3-state Potts model on the Shastry–Sutherland lattice, with J₁, J₂, J₃, J₅ and J₆

The infinite Shastry–Sutherland lattice has sites (1,−2), (−2,−1), (2,1), (−1,2), repeated with periods (6,0) and (0,6), with metric R² = x² + y². Each site has one of 3 colours s, and H = Σ J δ(sᵢ, sⱼ), counting each pair once, with couplings labelled by symmetry class.

class | R² | example | pairs per site
1 | 8 | (4,−1) to (2,1) | 1/2
2 | 10 | (2,1) to (−1,2) | 2
3 | 20 | (−2,−1) to (2,1) | 1
5 | 34 | (1,−2) to (−4,1) | 2
6 | 36 | (−4,1) to (2,1) | 2

Bound the ground-state energy per site, E₀, for (J₁, J₂, J₃, J₅, J₆) = (4, −4, 2, 2, −1), (3, 3, 1, 2, 1), (8, 1, 3, −2, 1), (−12, 6, 6, 12, 7), (20, −11, −10, 3, 10) and (4, 1, 2, 1, 1).

With spatial averages P = ⟨δ(sᵢ, sⱼ)⟩, the energy per site is E = (1/2)J₁P₁ + 2J₂P₂ + J₃P₃ + 2J₅P₅ + 2J₆P₆. An inequality that holds in every state of a small cluster can be averaged over all the cluster's symmetry images. That makes it a linear constraint on these moments in any configuration, periodic or not. Below, a, b, c, … are the values on a cluster's sites, in order, and brackets give the classes of their pairs. Each step adds a constraint that the last optimum violates, and minimizes E again. The steps were picked from a wider search, with the final certificate known.

For (4, −4, 2, 2, −1), E = 2P₁ − 8P₂ + 2P₃ + 4P₅ − 2P₆. Term by term, E ≥ −10 at the moments (P₁, P₂, P₃, P₅, P₆) = (0, 1, 0, 0, 1).
On the right triangle a (1,−2), b (2,1), c (−1,2) [ab, bc in class 2; ac in 3], weights 1, −1, 1 give ⟨Σ N²⟩ = 3 − 4P₂ + 2P₃ ≥ 1, or L₁ = 1 − 2P₂ + P₃ ≥ 0. Here N is the total weight of the sites of one colour, and 3 integers with a given sum have the least Σ N² when as equal as possible. It was −1 at the last optimum; now linear programming gives E ≥ −8 at (0, 1, 1, 0, 1).
On the triangle a (−4,1), b (2,1), c (1,4) [bc in 2; ac in 5; ab in 6], weights 1, −1, 1 give ⟨Σ N²⟩ = 3 − 2P₂ + 2P₅ − 2P₆ ≥ 1, or L₂ = 1 − P₂ + P₅ − P₆ ≥ 0. It was −1; now E ≥ −6 at (0, 1, 1, 0, 0).
On (2,1), (−1,2), (1,4) [bc in 1; ab, ac in 2], weights −1, 1, 1 give ⟨Σ N²⟩ = 3 + 2P₁ − 4P₂ ≥ 1, or L₃ = 1 + P₁ − 2P₂ ≥ 0. It was −1; now E ≥ −5 at (0, 1/2, 0, 0, 1/2).
The certificate is E + 5 = 2L₁ + 2L₂ + L₃ + P₁ + 2P₅, in which no term is negative. From above, a search of periodic cells suggests colour 1 where y ≡ 1, 2 mod 9; colour 2 for 4, 5; otherwise colour 3 (12-site cell). Per cell 0 of 6, 12 of 24, 0 of 12, 0 of 24 and 12 of 24 pairs are alike, which matches the optimum, so E₀ = −5.
Relative to the ordering energy (a uniformly random configuration’s energy minus this one’s), −2/3 + 5 = 13/3, the gap went 115%, 69%, 23%, 0, and dropping one constraint reopens it to 23% (L₁), 23% (L₂) or 23% (L₃). For general couplings the multipliers are J₃ on L₁, −2J₆ on L₂, J₆ − J₂ − J₃ on L₃, (J₁ + 2J₂ + 2J₃ − 2J₆)/2 on P₁ and 2J₅ + 2J₆ on P₅. Varying J₆ alone, the proof holds for −2 ≤ J₆ ≤ 0. Below −2 the structure is beaten by colour 1 where x ≡ 2 mod 3; otherwise colour 2 (4-site cell), with moments (0, 1/2, 0, 1/2, 1).

For (3, 3, 1, 2, 1), E = (3/2)P₁ + 6P₂ + P₃ + 4P₅ + 2P₆. With L₁ to L₃, E ≥ 0 at (0, 0, 0, 0, 0).
On a (1,−2), b (−4,1), c (2,1), d (1,4) [ac, cd in 2; ab, bd in 5; ad, bc in 6], unit weights give ⟨Σ N²⟩ = 4 + 4P₂ + 4P₅ + 4P₆ ≥ 4+1+1, or L₄ = −1 + 2P₂ + 2P₅ + 2P₆ ≥ 0. It was −1; now E ≥ 1 at (0, 0, 0, 0, 1/2).
On a (4,−1), b (2,1), c (−1,2), d (1,4) [ab, cd in 1; bc, bd in 2; ac, ad in 5], unit weights give ⟨Σ N²⟩ = 4 + 4P₁ + 4P₂ + 4P₅ ≥ 4+1+1, or L₅ = −1 + 2P₁ + 2P₂ + 2P₅ ≥ 0. It was −1; now E ≥ 7/4 at (1/2, 0, 0, 0, 1/2).
On the square a (1,−2), b (−2,−1), c (2,1), d (−1,2) [ab, ac, bd, cd in 2; ad, bc in 3], unit weights give ⟨Σ N²⟩ = 4 + 8P₂ + 4P₃ ≥ 4+1+1, or L₆ = −1 + 4P₂ + 2P₃ ≥ 0. It was −1; now E ≥ 9/4 at (1/2, 0, 1/2, 0, 1/2).
On a (1,−2), b (−4,1), c (2,1), d (−1,2), e (1,4), with [ab] for δ(a, b), add these lines, whose means follow the arrows:
  [de] → P₁
  2([ac] + [bd] + [cd] + [ce]) → 8P₂
  [ad] → P₃
  2([ab] + [be]) → 4P₅
  2[bc] + [ae] → 3P₆
Over 3⁵ states the least sum is 3, so L₇ = −3 + P₁ + 8P₂ + P₃ + 4P₅ + 3P₆ ≥ 0. It was −1/2; now E ≥ 19/8 at (1/4, 1/4, 0, 0, 1/4).
On a (1,−2), b (−2,−1), c (−4,1), d (2,1), e (1,4) [bc in 1; ab, ad, de in 2; bd in 3; ac, be, ce in 5; ae, cd in 6], unit weights give ⟨Σ N²⟩ = 5 + 2P₁ + 6P₂ + 2P₃ + 6P₅ + 4P₆ ≥ 4+4+1, or L₈ = −2 + P₁ + 3P₂ + P₃ + 3P₅ + 2P₆ ≥ 0. It was −1/2; now E ≥ 5/2 at (2/5, 1/10, 3/10, 0, 1/2).
On a (−2,−1), b (4,−1), c (2,1), d (−1,2), e (1,4), add:
  2[de] + [bc] → 3P₁
  2([ad] + [cd] + [ce]) → 6P₂
  [ac] → P₃
  2([ae] + [bd] + [be]) → 6P₅
  [ab] → P₆
Over 3⁵ states the least sum is 3, so L₉ = −3 + 3P₁ + 6P₂ + P₃ + 6P₅ + P₆ ≥ 0. It was −2/5; now E ≥ 13/5 at (1/5, 1/10, 3/10, 1/5, 3/10).
On a (1,−2), b (−2,−1), c (2,1), d (−1,2), e (1,4) [de in 1; ab, ac, bd, cd, ce in 2; ad, bc in 3; be in 5; ae in 6], unit weights give ⟨Σ N²⟩ = 5 + 2P₁ + 10P₂ + 4P₃ + 2P₅ + 2P₆ ≥ 4+4+1, or L₁₀ = −2 + P₁ + 5P₂ + 2P₃ + P₅ + P₆ ≥ 0. It was −1/5; now E ≥ 47/18 at (2/9, 1/9, 7/18, 1/6, 5/18).
The certificate is E − 47/18 = (4/9)L₇ + (1/6)L₈ + (5/18)L₉ + (1/18)L₁₀. Take colour 1 at (4,−7), (−4,−5), (−7,−4), (1,−2), (10,−1), (2,1), (5,2), (−5,4), (−2,5), (8,7), (−1,8), (7,10); colour 2 at (−1,−4), (5,−4), (−5,−2), (7,−2), (−7,2), (−1,2), (1,4), (7,4), (−7,8), (5,8), (−5,10), (1,10); otherwise colour 3, with periods (18,0), (0,18) (36-site cell). Per cell 6 of 18, 8 of 72, 12 of 36, 8 of 72 and 24 of 72 pairs are alike, and the moments are (1/3, 1/9, 1/3, 1/9, 1/3), so E₀ = 47/18.
Relative to the ordering energy, 29/6 − 47/18 = 20/9, the gap went 118%, 73%, 39%, 16%, 11%, 5.0%, 0.50%, 0, and dropping one constraint reopens it to 7.3% (L₇), 1.3% (L₈), 5.0% (L₉) or 0.50% (L₁₀). The simpler choice of colour 1 where x − y ≡ 1, 11 mod 12; colour 2 for 5, 7; otherwise colour 3 (8-site cell) has moments (1/2, 0, 1, 0, 1/2), so the certificate's nonzero terms are L₈ = 1/2 and L₁₀ = 1, and it lies (1/6)·(1/2) + (1/18)·1 = 5/36 above the lower bound.

For (8, 1, 3, −2, 1), E = 4P₁ + 2P₂ + 3P₃ − 4P₅ + 2P₆. With L₁ to L₁₀, E ≥ −7/2 at (0, 1/4, 0, 1, 0).
On (4,−1), (−1,2), (1,4) [bc in 1; ab, ac in 5], weights −1, 1, 1 give ⟨Σ N²⟩ = 3 + 2P₁ − 4P₅ ≥ 1, or L₁₁ = 1 + P₁ − 2P₅ ≥ 0. It was −1; now E ≥ −7/5 at (0, 3/10, 0, 1/2, 0).
On a (1,−2), b (2,1), c (−1,2), d (1,4) [cd in 1; ab, bc, bd in 2; ac in 3; ad in 6], unit weights give ⟨Σ N²⟩ = 4 + 2P₁ + 6P₂ + 2P₃ + 2P₆ ≥ 4+1+1, or L₁₂ = −1 + P₁ + 3P₂ + P₃ + P₆ ≥ 0. It was −1/10; now E ≥ −4/3 at (0, 1/3, 0, 1/2, 0).
On a (−2,−1), b (4,−1), c (2,1), d (1,4) [bc in 1; cd in 2; ac in 3; ad, bd in 5; ab in 6], weights 1, 1, 1, −1 give ⟨Σ N²⟩ = 4 + 2P₁ − 2P₂ + 2P₃ − 4P₅ + 2P₆ ≥ 1+1, or L₁₃ = 1 + P₁ − P₂ + P₃ − 2P₅ + P₆ ≥ 0. It was −1/3; now E ≥ −1 at (0, 1/4, 0, 1/2, 1/4).
The certificate is E + 1 = L₁₁ + L₁₂ + L₁₃ + P₁ + P₃. Take colour 1 at (1,−8), (4,−7), (1,−2), (−16,1), (2,1), (−13,2), (−7,2), (−2,5); colour 2 at (1,−14), (4,−1), (−4,1), (14,1), (−1,2), (5,2), (−8,5), (1,16); otherwise colour 3, with periods (6,6), (18,−18) (24-site cell). Per cell 0 of 12, 12 of 48, 0 of 24, 24 of 48 and 12 of 48 pairs are alike, which matches the optimum, so E₀ = −1.
Relative to the ordering energy, 7/3 + 1 = 10/3, the gap went 75%, 12%, 10%, 0, and dropping one constraint reopens it to 15% (L₁₁) or 10% (L₁₃). Dropping just L₁₂ costs nothing. As P₂ = 1/4 + (1/4)L₁₁ + (1/4)L₁₂ − (1/4)L₁₃ − (1/4)P₁, any configuration within ε of E₀ has 1/4 − (1/4)ε ≤ P₂ ≤ 1/4 + (1/4)ε.

For (−12, 6, 6, 12, 7), E = −6P₁ + 12P₂ + 6P₃ + 24P₅ + 14P₆. With L₁ to L₁₃, E ≥ 0 at (1, 1/2, 0, 0, 0).
On (4,−1), (2,1), (−1,2) [ab in 1; bc in 2; ac in 5], weights 1, −1, 1 give ⟨Σ N²⟩ = 3 − 2P₁ − 2P₂ + 2P₅ ≥ 1, or L₁₄ = 1 − P₁ − P₂ + P₅ ≥ 0. It was −1/2; now E ≥ 2 at (3/4, 1/4, 0, 0, 1/4).
The certificate is E − 2 = 7L₄ + L₆ + 6L₁₄ + 4P₃ + 4P₅. Take colour 1 where x − y ≡ 3, 15 mod 24; colour 2 for 1, 7, 11, 17, 21; otherwise colour 3 (16-site cell). Per cell 6 of 8, 8 of 32, 0 of 16, 0 of 32 and 8 of 32 pairs are alike, which matches the optimum, so E₀ = 2.
Relative to the ordering energy, 50/3 − 2 = 44/3, the gap went 14%, 0, and dropping one constraint reopens it to 12% (L₄), 2.3% (L₆) or 14% (L₁₄). For general couplings the multipliers are J₆ on L₄, (4J₂ − J₁ − 4J₆)/8 on L₆, −J₁/2 on L₁₄, (J₁ − 4J₂ + 4J₃ + 4J₆)/4 on P₃ and (J₁ + 4J₅ − 4J₆)/2 on P₅. Varying J₅ alone, the proof holds for J₅ ≥ 10. Below 10 the structure is beaten by colour 1 where x + y ≡ 1, 5 mod 12; colour 2 for 3; otherwise colour 3 (8-site cell), with moments (1, 1/4, 0, 1/4, 0).

For (20, −11, −10, 3, 10), E = 10P₁ − 22P₂ − 10P₃ + 6P₅ + 20P₆. With L₁ to L₁₄, E ≥ −64/3 at (1/3, 2/3, 1, 0, 0).
On (−2,−1), (2,1), (1,4) [bc in 2; ab in 3; ac in 5], weights 1, −1, 1 give ⟨Σ N²⟩ = 3 − 2P₂ − 2P₃ + 2P₅ ≥ 1, or L₁₅ = 1 − P₂ − P₃ + P₅ ≥ 0. It was −2/3; now E ≥ −18 at (0, 1/2, 1, 1/2, 0).
The certificate is E + 18 = 8L₃ + 6L₁₅ + 2P₁ + 4(1 − P₃) + 20P₆. Take colour 1 where 3x + y ≡ 1, 11 mod 12; otherwise colour 2 (8-site cell). Per cell 0 of 4, 8 of 16, 8 of 8, 8 of 16 and 0 of 16 pairs are alike, which matches the optimum, so E₀ = −18.
Relative to the ordering energy, 4/3 + 18 = 58/3, the gap went 17%, 0, and dropping one constraint reopens it to 17% (L₃) or 17% (L₁₅). The simpler choice of colour 1 everywhere has moments (1, 1, 1, 1, 1), so the certificate's nonzero terms are P₁ = 1 and P₆ = 1, and it lies 2·1 + 20·1 = 22 above the lower bound.

For (4, 1, 2, 1, 1), E = 2P₁ + 2P₂ + 2P₃ + 2P₅ + 2P₆. With L₁ to L₁₅, E ≥ 4/3 at (0, 1/3, 0, 1/3, 0).
The certificate is E − 4/3 = (2/3)L₈ + (4/3)P₁ + (4/3)P₃ + (2/3)P₆. Take colour 1 at (4,−7), (−4,−5), (−7,−4), (1,−2), (10,−1), (2,1), (5,2), (−5,4), (−2,5), (8,7), (−1,8), (7,10); colour 2 at (10,−7), (2,−5), (−1,−4), (7,−2), (−2,−1), (8,1), (−7,2), (1,4), (4,5), (−4,7), (5,8), (−5,10); otherwise colour 3, with periods (18,0), (0,18) (36-site cell). Per cell 0 of 18, 24 of 72, 0 of 36, 24 of 72 and 0 of 72 pairs are alike, which matches the optimum, so E₀ = 4/3.
Relative to the ordering energy, 10/3 − 4/3 = 2, dropping one constraint reopens the gap to 17% (L₈). For general couplings the multipliers are 2J₅/3 on L₈, (2J₂ − 2J₅)/3 on L₁₂, (3J₁ − 4J₂)/6 on P₁, (3J₃ − 2J₂)/3 on P₃ and (6J₆ − 2J₂ − 2J₅)/3 on P₆. Varying J₃ alone, the proof holds for J₃ ≥ 2/3.

The searches whose results were kept took 0.5 s.